Completing the square for He₂H₆⁹⁺ as a hexagonal bipyramid

Nuclei 1–6 (charge 1) are at height z = 0, 0.8 from the z axis, at azimuths 0°, 60°, …, 300°; nucleus 7 (charge 2) is at (0,0,0.96); nucleus 8 (charge 2) is at (0,0,−0.96). They are held fixed. An electron in ℝ³, at distances r₁, …, r₈ from them, has H = −½Δ − 1/r₁ − … − 1/r₆ − 2/r₇ − 2/r₈ in atomic units. We bound its ground energy E from below by an inequality that holds point by point.

Bounds are rounded outwards (lower ones down, upper ones up). Gaps, and the percentages of them closed, come from the printed numbers.

For any real vector field F, ‖∇ψ + Fψ‖² ≥ 0 shows that E is at least the infimum of W = V + ½div F − ½|F|², V being H's potential. With unit vectors uᵢ pointing away from the nuclei, div uᵢ = 2/rᵢ. So F = u₁ + u₂ + u₃ + u₄ + u₅ + u₆ + 2u₇ + 2u₈ cancels V exactly, but reaches |F| = 10 far away and proves only E ≥ −50.

The point group D₆h makes the sites within {1–6} and {7,8} equivalent. The distances are
site | to 1 | to 2 | to 3 | to 4 | to 5 | to 6 | to 7 | to 8
1 | 0 | 0.8 | 1.39 | 1.6 | 1.39 | 0.8 | 1.25 | 1.25
7 | 1.25 | 1.25 | 1.25 | 1.25 | 1.25 | 1.25 | 0 | 1.92

Keep those cusps but let F = Σ fᵢuᵢ weaken with tᵢ = rᵢ/(rᵢ + 1). Then V + ½div F = Σ [(fᵢ − Zᵢ)/rᵢ + ½uᵢ·∇fᵢ], Zᵢ being the charges. Tuning the coefficients, and then searching among round ones nearby, gives
f₁ = 1 − 2.3t₁ − 5.2t₁² + 2.6t₁(t₂+t₆) + 0.9t₁(t₃+t₅) − 2.8t₁t₄ + 1.7t₁(t₇+t₈),
f₇ = 2 − 2.7t₇ − 5.5t₇² + 1.2t₇(t₁+t₂+t₃+t₄+t₅+t₆) − 2.2t₇t₈,
and the others by symmetry. Far away every t is 1, so Σ fᵢ = 6×1.1 + 2×(−1.2) = 4.2 and W = −8.82. At some nearer points, in floating point, with W from the two rounded columns before it:
point | all tᵢ | all fᵢ | V + ½div F | ½F² | W
centroid | 0.44 0.44 0.44 0.44 0.44 0.44 0.49 0.49 | 0.52 0.52 0.52 0.52 0.52 0.52 0.40 0.40 | −9.495 | 0.000 | −9.495
midway 1–2 | 0.29 0.29 0.51 0.59 0.59 0.51 0.54 0.54 | 0.85 0.85 0.23 0.57 0.57 0.23 0.08 0.08 | −8.121 | 1.096 | −9.217
midway 1–7 | 0.38 0.46 0.54 0.56 0.54 0.46 0.38 0.60 | 0.67 0.45 0.35 0.43 0.35 0.45 1.00 0.01 | −8.545 | 0.848 | −9.393
midway 1–3 | 0.41 0.29 0.41 0.51 0.55 0.51 0.51 0.51 | 0.51 0.85 0.51 0.39 0.57 0.39 0.26 0.26 | −9.158 | 0.130 | −9.288
1 beyond 1, seen from the centroid | 0.50 0.61 0.70 0.72 0.70 0.61 0.67 0.67 | 0.89 0.49 0.43 0.68 0.43 0.49 −0.19 −0.19 | −3.721 | 4.341 | −8.062
At a nucleus W stays finite, but can depend on the direction of approach: −8.04 ± 0.89 at 1 and −8.90 ± 0.18 at 7. The lowest value that a search finds is −9.495, at the distances 0.80, 0.80, 0.80, 0.80, 0.80, 0.80, 1.0, 0.89 from the nuclei. Points prove nothing between them, so interval arithmetic covers space, up to symmetry, with about 50000 boxes, and proves W ≥ −9.5 in all of them and beyond. Hence E ≥ −9.5.

W is concave in the coefficients, so tuning them is a convex problem. The proved floors below come from unrounded coefficients, tuned with a penalty on their size and a margin far away to spare boxes; the last column is the optimum without those, on sample points and uncertified. If ten million boxes give no proof, the penalty is raised, and the table counts only the last try. Gaps are measured from the top of −9.2715 ≤ E ≤ −9.2693, which 20 Sturmian shells give in 3.4 s.
terms in fᵢ | coefficients | E ≥ | gap/(−E) | boxes | time | optimum
tᵢ | 2 | −12.7 | 37% | 1000 | 1.0 s | −12.6
up to tᵢ² | 4 | −12.7 | 37% | 2000 | 0.6 s | −12.6
up to tᵢ⁴ | 8 | −10.03 | 8.2% | 60000 | 1.0 s | −10.00
up to tᵢ², tᵢtⱼ | 10 | −9.46 | 2.1% | 200000 | 2.7 s | −9.44
up to tᵢ³, tᵢtⱼ | 12 | −9.341 | 0.77% | 1000000 | 21 s | −9.339
up to tᵢ⁴, tᵢtⱼ, tᵢ²tⱼ, tᵢtⱼ² | 26 | −9.293 | 0.26% | 7000000 | 89 s | −9.287

From the optimum −12.6, two more powers of tᵢ close 78% of the gap, and the products tᵢtⱼ instead close 95%. Leaving out one product and its symmetric partners widens the fourth row's optimal gap by under a fifth for t₁t₂ (0.8 apart), t₁t₃ (1.39 apart), t₁t₄ (1.6 apart), t₁t₇ (1.25 apart) or t₇t₈ (1.92 apart).